Ground state of 15 particles with the Riesz repulsion 1/r⁴ in a hard-walled ball

15 identical classical particles are confined to the ball ρ ≤ 1 in 3 dimensions. Each of the 105 pairs adds v = 1/r⁴, with r the straight-line distance. Enclose the lowest energy E₀ over all configurations.

Bounds are rounded outwards (lower ones down, upper ones up). Gaps come from the printed bounds, and shares of the gap are rounded so that they add up.

The tangent in r² at r = 1.46 gives v ≥ 0.66025 − 0.2065r² (rounded outwards). All points lie in a ball of squared radius 1, so Σ_pairs r² ≤ 225, and E₀ ≥ 22.8.

The best of 600 numerical descents (point group D3), with its particles grouped by ρ, and with distances and energies from the unrounded positions:
particles | ρ | nearest r | Σv within
15 | 1 | 0.85 to 0.95 | 58.56
The total, verified and rounded up, gives E₀ ≤ 58.6.

Let K(x, x′) = Σ_m K_m(ρ, ρ′) P_m(cos γ), with Legendre polynomials of the angle γ at the centre. If each K_m is a positive semidefinite form in a few functions of ρ, then Σ_ij K, with i = j included, is a sum of squares. Subtracting it and sharing the one-body terms among the pairs gives E₀ ≥ 105 min [v − 2K(x, x′) + W(x) + W(x′)] with W = −K(x, x)/14. With functions adapted to the trial configuration above, a semidefinite program picks K at sampled positions, and the minimum is then bounded rigorously on small cells that cover all positions. Its dual, the relaxed optimum, is a pair distribution that no configuration need have. The table gives its (uncertified) particle count and mean ρ. Gaps are relative to 15a|v′(a)| = 95.2, with a = 0.891 the median nearest distance.
functions for m = 0, 1, … | relaxed optimum | lower bound | gap | seconds
2 1 1 | 15 at 1 | 34.9 | 25% | 9.1
3 2 1 1 1 | 15 at 1 | 54.4 | 4.4% | 9.5
4 3 2 2 1 1 | 15 at 1 | 57.0 | 1.7% | 9.5
5 3 3 2 2 1 1 1 1 | 15 at 1 | 57.0 | 1.7% | 9.7
5 4 3 3 2 2 2 1 1 1 1 0 1 | 15 at 1 | 57.3 | 1.4% | 10

A harmonic costs nothing on a thin shell where its own sum vanishes. On the trial's largest row, the unrounded angles give Σ_ij P_m(cos γ) = 0, 0.07, 0.08, 0.53, 0.02, 21.67, 59.29, 6.4, 1.99, 6.53, 8.43, 16.96 for m = 1 to 12. Of the best kernel's gap of 1.3 (with shares from unrounded values), 32% is the trial's Σ_ij K, led by m = 4 (17%), m = 2 (6%) and m = 3 (5%). Passing from sampled positions to whole cells loses 3%, and the rest is pairs above the minimum.

In all, 57.3 ≤ E₀ ≤ 58.6, a gap of 1.4% against the tangent's 38%.